A donor with three different masses

The masses along x, y and z are 1, 1.25 and 5/3. In effective atomic units H = ½p_x² + 0.4p_y² + 0.3p_z² − 1/r. Enclose E, the lowest level with even parity under x → −x, odd parity under y → −y and even parity under z → −z, in the 3D continuum.

Bounds are rounded outwards (lower ones down, upper ones up). Gaps and percentages come from the printed numbers.

Lowering every inverse mass to 0.6 leaves a Coulomb level with n = 2, so E ≥ −1/(2·0.6·2²) ≥ −0.2084. The kinetic energy contains 0.3(p_x² + p_y² + p_z²) and 0.1(p_x² + p_y²). Each can take part of the charge, as a Coulomb problem in 3 and 2 dimensions with n ≥ 2 and 3/2. Shares in the ratio 2.4 : 0.45 give E ≥ −1/5.7 ≥ −0.1755. From above, the trial function r e^(−λr) with nℓ, abs(m) = 2p, 1 has ⟨H⟩ = 0.4λ² − 0.5λ, and λ = 0.62 gives E ≤ −0.1562.

To prove E ≥ ε, show that H − ε has no negative eigenvalue. For a share t of the kinetic energy, write H − ε = [t(p² + λ²)/2 − 1/r] + W. The bracket is diagonal in the Sturmians, which are Coulomb functions with the common exponent λ and ⟨1/r⟩ = 1. Its entries are tλn − 1, with n = radial nodes + ℓ + 1, so only the first few are negative. W is a sum of squares ‖Xψ‖². Projecting each Xψ on a few Sturmians can only lower it, and leaves a finite matrix (Bazley–Fox).

Take t = 0.6, λ = 0.73 and ε = −0.1599, so that W = 0.2p_x² + 0.1p_y² + 0.00003. Drop the last term, which is positive. Let c₁ to c₈ be ψ's coefficients on (nℓ, abs(m)) = (2p, 1), (3p, 1), (4p, 1), (4f, 3), (4f, 1), (5p, 1), (5f, 3), (5f, 1). The bracket is nonnegative on all others, and on these it gives
  −0.124c₁² + 0.314c₂² + 0.752c₃² + 0.752c₄² + 0.752c₅² + 1.19c₆² + 1.19c₇² + 1.19c₈².
Projected on n ≤ 4, the term in p_x² adds
  0.05562(c₁ + (3/8)c₂ − (√10/10)c₃ − (3/2)c₄ + (√15/10)c₅ − (3√5/40)c₆ − (3√2/8)c₇ + (√30/40)c₈)²
  + 0.05475(c₂ − (√5/5)c₆ − √2 c₇ + (√30/15)c₈)².
The term in p_y² adds
  0.08575(c₁ + (33/74)c₂ − (8√10/185)c₃ + (18/37)c₄ + 0.3768c₅ − (6√5/185)c₆ + (9√2/74)c₇ + (9√30/370)c₈)²
  + 0.09766(c₂ + (7√10/55)c₃ − (1/33)c₄ − (√15/165)c₅ − (4√5/55)c₆ + (3√2/11)c₇ + (3√30/55)c₈)²
  + 0.08362(c₃ − (√10/42)c₄ − (√6/42)c₅ + (√2/2)c₆ − (2√5/21)c₇ − (2√3/21)c₈)²
  + 0.04171(c₄ + (√2/4)c₇)²
  + 0.04171(c₅ + (√2/4)c₈)²
  + 0.03650(c₆)²
  + 0.03650(c₇)²
  + 0.03650(c₈)².
The sum has the diagonal 0.0174, 0.491, 0.859, 0.940, 0.815, 1.28, 1.38, 1.25. Eliminating c₈ down to c₁ gives the pivots 1.25, 1.38, 1.28, 0.814, 0.936, 0.856, 0.484, 0.0041. With no negative pivots, E ≥ −0.1599.

Now every square is projected on n ≤ N + 1 and ℓ ≤ max ℓ + 1. The upper bound is Rayleigh–Ritz's on n ≤ N, with its own λ, and both are checked in interval arithmetic.
N | max ℓ | functions | λ | t | lower | upper | gap/binding | seconds, given λ
2 | 1 | 1 | 0.85 | 0.44 | −0.1601 | −0.1560 | 0.026 | 0.07
3 | 2 | 2 | 0.7 | 0.59 | −0.1589 | −0.1562 | 0.017 | 0.08
4 | 3 | 5 | 1 | 0.31 | −0.15776 | −0.157486 | 0.0017 | 0.08
6 | 5 | 14 | 1.2 | 0.21 | −0.157586 | −0.1575338 | 3.3e-4 | 0.08
8 | 7 | 30 | 1.2 | 0.21 | −0.1575483 | −0.15753919 | 5.8e-5 | 0.09
11 | 10 | 70 | 1.5 | 0.14 | −0.1575418 | −0.15753955 | 1.4e-5 | 0.1
15 | 11 | 154 | 1.5 | 0.14 | −0.15753990 | −0.157539629 | 1.7e-6 | 0.2
21 | 13 | 336 | 2 | 0.078 | −0.157539657 | −0.157539636 | 1.3e-7 | 0.4
The binding energy obeys 0.157539636 ≤ −E ≤ 0.157539657, and relative gaps use its lower end. The earlier lower bounds fall short of the best upper one by 32% (heaviest mass), 11% (split charge) and 1.5% (the worked projection).

At N = 11 and ε = −0.1575418, W = 0.43p_x² + 0.33p_y² + 0.23p_z² + 0.0000418. Without the term in p_x², the bound is −0.218; without p_y², the bound is −0.40; without p_z², the bound is −0.195.

Keeping only the lowest angular momenta, at N = 11 and the same λ, with t searched afresh:
max ℓ | its weight in ψ at N = 21 (uncertified) | lower | upper
1 | 0.9937 | −0.1595 | −0.1562
3 | 0.0062 | −0.157553 | −0.157526
5 | 3.7e-5 | −0.1575418 | −0.15753943
7 | 2.5e-7 | −0.1575418 | −0.15753954

The best Ritz function's moments (uncertified), with the first trial's in brackets, are ⟨1/r⟩ ≈ 0.315 (0.310), ⟨x²⟩ ≈ 4.43 (3.90), ⟨y²⟩ ≈ 11.4 (11.7), ⟨z²⟩ ≈ 3.12 (3.90), ⟨p_x²⟩ ≈ 0.0684 (0.0769), ⟨p_y²⟩ ≈ 0.237 (0.231) and ⟨p_z²⟩ ≈ 0.0950 (0.0769).

Other levels, bounded the same way:
sector | level | lower | upper | level − E ≥ | ≤
even in x, even in y, even in z | 1 | −0.63475 | −0.63468 | −0.47722 | −0.47714
even in x, even in y, odd in z | 1 | −0.17622 | −0.17619 | −0.01869 | −0.01865
even in x, odd in y, odd in z | 1 | −0.07558 | −0.07557 | 0.08195 | 0.08197

The sector's lowest level of H + gp_z² is concave in g, and its slope is the mean ⟨p_z²⟩. So the chords between lower bounds at ±g and E ≤ −0.157539636 enclose that mean.
g | lower at g | lower at −g | mean ≥ | ≤
0.09 | −0.149957040 | −0.167472825 | 0.084 | 0.111
0.009 | −0.156696150 | −0.158405802 | 0.0937 | 0.0963
0.0009 | −0.157454308 | −0.157625233 | 0.09480 | 0.09511